Frustrating spins 1/2 on an 8-site fragment of the face-centred cubic lattice

All 8 sites have spin s = 1/2. H = Σ J Sᵢ·Sⱼ over 17 bonds:
J = 1 on 1–3, 1–4, 2–3, 2–4, 3–5, 3–6, 4–5, 4–6, 4–7, 4–8
J = x on 1–2, 1–5, 2–6, 5–6, 5–8, 6–8, 7–8
As x rises from 0, bound the first point x* at which the ground state's total spin changes.

Bounds are rounded outwards (lower ones down, upper ones up), and the intercepts and slopes of the states' lines are rounded up. Percentages come from the printed bounds.

Write H = A + xB. For x ≤ 0, Lieb–Mattis applies to the sublattices {1,2,5,6,7,8} and {3,4}, of spins 6×1/2 = 3 and 2×1/2 = 1, so S = 2. Let E be the lowest energy with S = 2, and F that of the other 4 sectors. Certified diagonalization (<0.1 s) gives, at x = 0:
S | multiplets | energy ≥ | slope ⟨B⟩ ≤
0 | 14 | −2.501 | 0.501
1 | 28 | −3.001 | 0.251
2 | 20 | −3.472 | 1.715
3 | 7 | −1.149 | 1.745
4 | 1 | 2.499 | 1.751

Split B into solvable pieces, with S(…) summing spins:
  S(1,6)·S(2,5) ≥ −1×(1 + 1) = −2
  S₈·S(5,6,7) ≥ −(1/2)×(3/2 + 1) = −1.25
So B ≥ −2 − 1.25 = −3.25. By Weyl, F ≥ −3.001 − 3.25x while E's state at x = 0 gives E ≤ −3.471 + 1.715x, so x* ≥ 0.47/4.965 ≥ 0.0946.

E and F are concave, so they lie above their chords and below their states' lines ⟨A⟩ + x⟨B⟩. The spin holds while one of E's lines is under F's chords, and has changed once one of F's lines is under E's chords. A coarse scan first finds the spin changed at x = 0.5, so start there.
x = 0.5: E ≥ −2.622 with line −3.458 + 1.674x, and F ≥ −3.102 (S = 1) with line −2.946 − 0.309x.
  −3.471 + 1.715x minus F's chord is −0.47 at 0 and 0.4885 at 0.5, so x* ≥ 0.5×0.47/0.9585 ≥ 0.245.
  −2.946 − 0.309x minus E's chord is 0.526 at 0 and −0.4785 at 0.5, so x* ≤ 0.5×0.526/1.0045 ≤ 0.262.
x = 0.25: E ≥ −3.044 with line −3.4692 + 1.7012x, and F ≥ −3.0323 (S = 1) with line −2.9735 − 0.235x.
  [0, 0.25] is safe: at worst, at 0.25, −3.043 < −3.033.
  −3.4692 + 1.7012x minus F's chord is −0.0116 at 0.25 and 0.4834 at 0.5, so x* ≥ 0.25 + 0.25×0.0116/0.495 ≥ 0.2558.
  −2.9735 − 0.235x minus E's chord is 0.01175 at 0.25 and −0.469 at 0.5, so x* ≤ 0.25 + 0.25×0.01175/0.48075 ≤ 0.2562.

So 0.2558 ≤ x* ≤ 0.2562. The width is 0.16% of the lower end, and Weyl's bound reached 37% of that end. To first order in x, S = 1 would cross at (−3.001 + 3.472)/(1.715 − 0.251) ≈ 0.322. Classical spins start to cant near 0.257. Further diagonalization finds a ground state with S = 1 at x = 0.257 and 0.5; S = 0 at x = 1, 1.5, 2, 3, 5 and 10.